A particle in a polyiamond of 23 triangles

·· ·· ▲A ·· ▲B ▼C ▲D ▼E ··
·· ▲F ▼G ▲H ▼I ▲J ▼K ·· ··
▲L ▼M ▲N ▼O ▲P ▼Q ▲R ▼S ▲T
·· ·· ▼U ▲V ▼W ·· ·· ·· ··

These equilateral triangles of side 1 are joined along their common edges. Bound the lowest eigenvalue λ₁ of the continuum −∇² with hard walls. Then enclose the next levels.

Bounds are rounded outwards (lower ones down, upper ones up), and the tabulated levels μ are rounded down. Gaps and ratios come from the printed bounds.

The area is 23√3/4, so Faber–Krahn gives λ₁ ≥ 1.824. Along the three lattice directions, chord lengths ℓ are at most (5, 4, 3) in N, O, P and Q; (5, 3, 3) in M; (4, 3, 3) in H, I and J. Each chord costs at least π²/ℓ², |∇ψ|² is 2/3 of the three squared derivatives' sum, and no triangle, listed or not, has a smaller Σ1/ℓ² than the first, so λ₁ ≥ (2π²/3)(1/25 + 1/16 + 1/9) ≥ 1.405.

Crouzeix–Raviart functions are linear on each triangle and match only at edge midpoints. Their lowest level μ obeys μu = 16u − 4s, where s sums u over the other edges of an edge's two triangles. By Collatz–Wielandt, the largest s/u for any positive u on the 26 inner edges bounds μ from below:

edge | u | s | s/u ≤
AG | 29 | 36 + 64 = 100 | 3.449
BC | 17 | 45 + 14 = 59 | 3.471
BI | 45 | 17 + 74 + 65 = 156 | 3.467
CD | 14 | 17 + 10 + 20 = 47 | 3.358
DE | 10 | 14 + 20 = 34 | 3.400
DK | 20 | 14 + 10 + 43 = 67 | 3.350
FG | 36 | 29 + 31 + 64 = 124 | 3.445
FM | 31 | 36 + 23 + 48 = 107 | 3.452
GH | 64 | 29 + 36 + 74 + 83 = 222 | 3.469
HI | 74 | 45 + 64 + 83 + 65 = 257 | 3.473
HO | 83 | 64 + 74 + 72 + 78 = 288 | 3.470
IJ | 65 | 45 + 74 + 43 + 62 = 224 | 3.447
JK | 43 | 20 + 65 + 62 = 147 | 3.419
JQ | 62 | 65 + 43 + 66 + 41 = 215 | 3.468
LM | 23 | 31 + 48 = 79 | 3.435
MN | 48 | 31 + 23 + 72 + 40 = 166 | 3.459
NO | 72 | 83 + 48 + 40 + 78 = 249 | 3.459
NU | 40 | 48 + 72 + 17 = 137 | 3.425
OP | 78 | 83 + 72 + 66 + 47 = 268 | 3.436
PQ | 66 | 62 + 78 + 47 + 41 = 228 | 3.455
PW | 47 | 78 + 66 + 19 = 163 | 3.469
QR | 41 | 62 + 66 + 13 = 141 | 3.440
RS | 13 | 41 + 4 = 45 | 3.462
ST | 4 | 13 | 3.250
UV | 17 | 40 + 19 = 59 | 3.471
VW | 19 | 47 + 17 = 64 | 3.369

So μ ≥ 16 − 4×257/74 = 78/37, from HI. Liu's bound 1/λ₁ ≤ 1/μ + (0.1893h)² allows for what such functions miss on triangles of side h. With h = 1 it gives λ₁ ≥ 1.960. From above, take a continuous piecewise linear ψ with these values on the lattice with h = 1/2, where dots lie on the wall:

             ·       ·   ·   ·   ·   ·
           ·   ·   ·   4   4   2   ·
         ·   4   ·   8   9   4   ·
       ·   8  13  15  14   8   ·
     ·   8  16  20  19  12   ·   ·   ·
   ·   4  11  18  19  13   5   1   0   ·
 ·   ·   ·  10  14  11   ·   ·   ·   ·   ·
           ·   6   6   ·
             ·   ·   ·

With Σψ² = 3662 and Σψψ′ = 9091 over neighbouring pairs, λ₁ ≤ 32(10986 − 9091)/(10986 + 9091) ≤ 3.021. On finer meshes, the same two methods give:

h | edges | μ | lower | upper | gap/upper | time
1/2 | 121 | 2.494 | 2.439 | 3.013 | 19% | 10 ms
1/4 | 518 | 2.6193 | 2.604 | 2.807 | 7.2% | 20 ms
1/8 | 2140 | 2.668 | 2.664 | 2.740 | 2.8% | 50 ms
1/16 | 8696 | 2.6881 | 2.687 | 2.717 | 1.1% | 0.6 s (also bounding λ₂ to λ₉)

The finest mesh also proves λ₂ ≥ ρ = 5.29. For a normalized trial state u of energy Λ < ρ and a field σ with div σ = −Λu, let η² = ∫|σ − ∇u|². Lehmann–Goerisch gives 1/λ₁ ≤ 1/Λ + ρη²/(Λ²(ρ − Λ)).

degree | triangles | η² | lower | upper Λ | gap/upper | time
2 | 92 | 0.053 | 2.63 | 2.74 | 4.0% | 10 ms
4 | 92 | 0.013 | 2.683 | 2.710 | 1.0% | 20 ms
2 | 180, graded | 0.0078 | 2.692 | 2.7087 | 0.62% | 10 ms
4 | 268, graded | 6.3×10⁻⁵ | 2.70162 | 2.701757 | 0.0051% | 40 ms

With λ₆ ≥ 13.2 and five trial states of degree 4, the matrix form of the same bound gives:

level | Liu, h = 1/16 | lower | upper | upper over λ₁'s
2 | 5.291 | 5.30718 | 5.30735 | 1.96
3 | 7.248 | 7.28033 | 7.28079 | 2.69
4 | 8.653 | 8.68121 | 8.68156 | 3.21
5 | 11.19 | 11.2789 | 11.2835 | 4.18